Free energy of the spin-½ XY ferromagnet in a field on the square lattice at T = 2

The infinite square lattice has a site at each integer (x,y). Bonds join sites that differ by (1,0) or (0,1). Each site has Pauli matrices X, Y, Z, and H is the sum of −XᵢXⱼ − YᵢYⱼ over bonds and −2 Zᵢ over sites. Bound f = −T ln tr e^(−H/T) per site.

Bounds are rounded outwards (lower ones down, upper ones up). Gaps and their scale Δ come from the printed numbers, and Δ is rounded up.

Cover the lattice with copies of a tile of N sites. The product of their Gibbs states gives Nf ≤ −T ln tr e^(−H_tile/T) + ⟨cut bonds⟩ (Gibbs–Bogoliubov). For a lower bound, put bonds related by H's symmetries in one class, and divide each coupling in the tile by the share of its class that the tiles keep. H is then the mean of that tiling's symmetric images, and as f is concave in H, Nf is at least the scaled tile's free energy.

The tile 1 = (0,0), 2 = (0,1), repeated by (1,0) and (0,2), has these levels, with Sᶻ = ΣZᵢ/2.
Sᶻ = 0: on ↑↓, ↓↑, [0, −2; −2, 0] gives −2, 2
Sᶻ = ±1: 0
These are without the field, which adds −4 Sᶻ.
The trace is e^(2) + e^(1) + e^(−1) + e^(−2) ≈ 10.611, and the cut bonds average zero, so f ≤ −2.3618. Scaling 1–2 by 4 makes the trace e^(4) + e^(2) + e^(−2) + e^(−4) ≈ 62.141, so f ≥ −4.1295.

The tile 1 = (0,−1), 2 = (0,0), 3 = (0,1), repeated by (1,0) and (0,3), has these levels.
Sᶻ = ±1/2: on ↑↑↓, ↑↓↑, ↓↑↑, [0, −2, 0; −2, 0, −2; 0, −2, 0] gives −2√2, 0, 2√2
Sᶻ = ±3/2: 0
These are without the field, which adds −4 Sᶻ.
The trace is e^(3) + e^(2.414) + e^(1) + e^(0.414) + e^(−0.41) + … ≈ 36.666, so f ≤ −2.4012. Scaling 1–2, 2–3 by 3 makes the trace e^(5.243) + e^(3.24) + e^(3) + e^(1) + e^(−1) + … ≈ 238.04, so f ≥ −3.6483.

The tile 1 = (0,−1), 2 = (1,−1), 3 = (0,0), 4 = (1,0), repeated by (2,0) and (0,2), has these levels.
Sᶻ = 0: on ↑↑↓↓, ↑↓↑↓, ↑↓↓↑, ↓↑↑↓, ↓↑↓↑, ↓↓↑↑, [0, 0, −2, −2, 0, 0; 0, 0, −2, −2, 0, 0; −2, −2, 0, 0, −2, −2; −2, −2, 0, 0, −2, −2; 0, 0, −2, −2, 0, 0; 0, 0, −2, −2, 0, 0] gives −4√2, 0 (×4), 4√2
Sᶻ = ±1: on ↑↑↑↓, ↑↑↓↑, ↑↓↑↑, ↓↑↑↑, [0, −2, −2, 0; −2, 0, 0, −2; −2, 0, 0, −2; 0, −2, −2, 0] gives −4, 0 (×2), 4
Sᶻ = ±2: 0
These are without the field, which adds −4 Sᶻ.
The trace is 2e^(4) + e^(2.8284) + 2e^(2) + 6 + 2e^(−2) + e^(−2.83) + 2e^(−4) ≈ 147.26, so f ≤ −2.4960. Scaling 1–2, 1–3, 2–4, 3–4 by 2 makes the trace e^(6) + e^(5.657) + e^(4) + 3e^(2) + 4 + … ≈ 770.9, so f ≥ −3.3238.

These are the bounds from the most compact tiles found, with times that leave out that search.
N | bonds kept | f ≥ | f ≤ | time
2 | 1 of 4 | −4.1295 | −2.3618 | <0.01 s
3 | 2 of 6 | −3.6483 | −2.4012 | <0.01 s
4 | 4 of 8 | −3.3238 | −2.4960 | <0.01 s
6 | 7 of 12 | −3.1811 | −2.5432 | 0.02 s
8 | 10 of 16 | −3.1214 | −2.5665 | 0.03 s
9 | 12 of 18 | −3.0771 | −2.5929 | 0.07 s
11 | 15 of 22 | −3.0555 | −2.6010 | 0.5 s
12 | 17 of 24 | −3.0311 | −2.6176 | 3 s

Now order the sites by y, then x. Give each a shield, a few earlier sites, and let h be its bonds to earlier sites plus its field. By strong subadditivity, f is at least the mean over sites of ⟨h⟩ − T[S(site and shield) − S(shield)]. Each term alone is at least −T ln λmax(R), where R is e^(−h/T) traced over the site.
(0,0) has the earlier neighbours (−1,0), (0,−1), and R has eigenvalues 3.086, 4.052, 4.863, 5.829. Its shield then grows by (1,−1), (2,−1), (3,−1), (−2,0).
So −2 ln(5.829) gives f ≥ −3.53. The Markov entropy decomposition instead minimizes that mean over density matrices that agree wherever their images under H's symmetries overlap, with shields grown to k sites. Its gap to the best tiling's f ≤ −2.6176 is given relative to Δ = 1.48, the most that the best lower bound lets f lie below −T ln 2.
k | unknown averages | f ≥ | gap/Δ | time
2 | 8 | −3.0464 | 29% | 0.1 s
3 | 23 | −2.9227 | 21% | 0.1 s
4 | 115 | −2.8865 | 18% | 0.4 s
5 | 481 | −2.8794 | 18% | 3 s
6 | 1621 | −2.8579 | 16% | 45 s

These are some uncertified averages in the density matrices that attain those bounds, with a dash where none of them holds the sites.
average | k = 2 | k = 3 | k = 6
⟨XX⟩ on (0,0), (1,0) | 0.428 | 0.396 | 0.361
⟨Z⟩ on (0,0) | 0.420 | 0.442 | 0.458
⟨XX⟩ on (0,0), (1,−1) | 0.480 | 0.346 | 0.264
⟨XX⟩ on (−1,0), (1,−1) | – | 0.413 | 0.209

For comparison, the high-temperature series −T ln 2 − 4T⁻¹ + (29/3)T⁻³ is no bound. It is set beside the bounds on f here.
T | k = 4 ≥ | tiles ≤ | series
8 | −6.031 | −5.959 | −6.026
4 | −3.675 | −3.536 | −3.622
2 | −2.887 | −2.617 | −2.178
1 | −2.772 | −2.349 | 4.974
1/2 | −2.816 | −2.281 | 68.987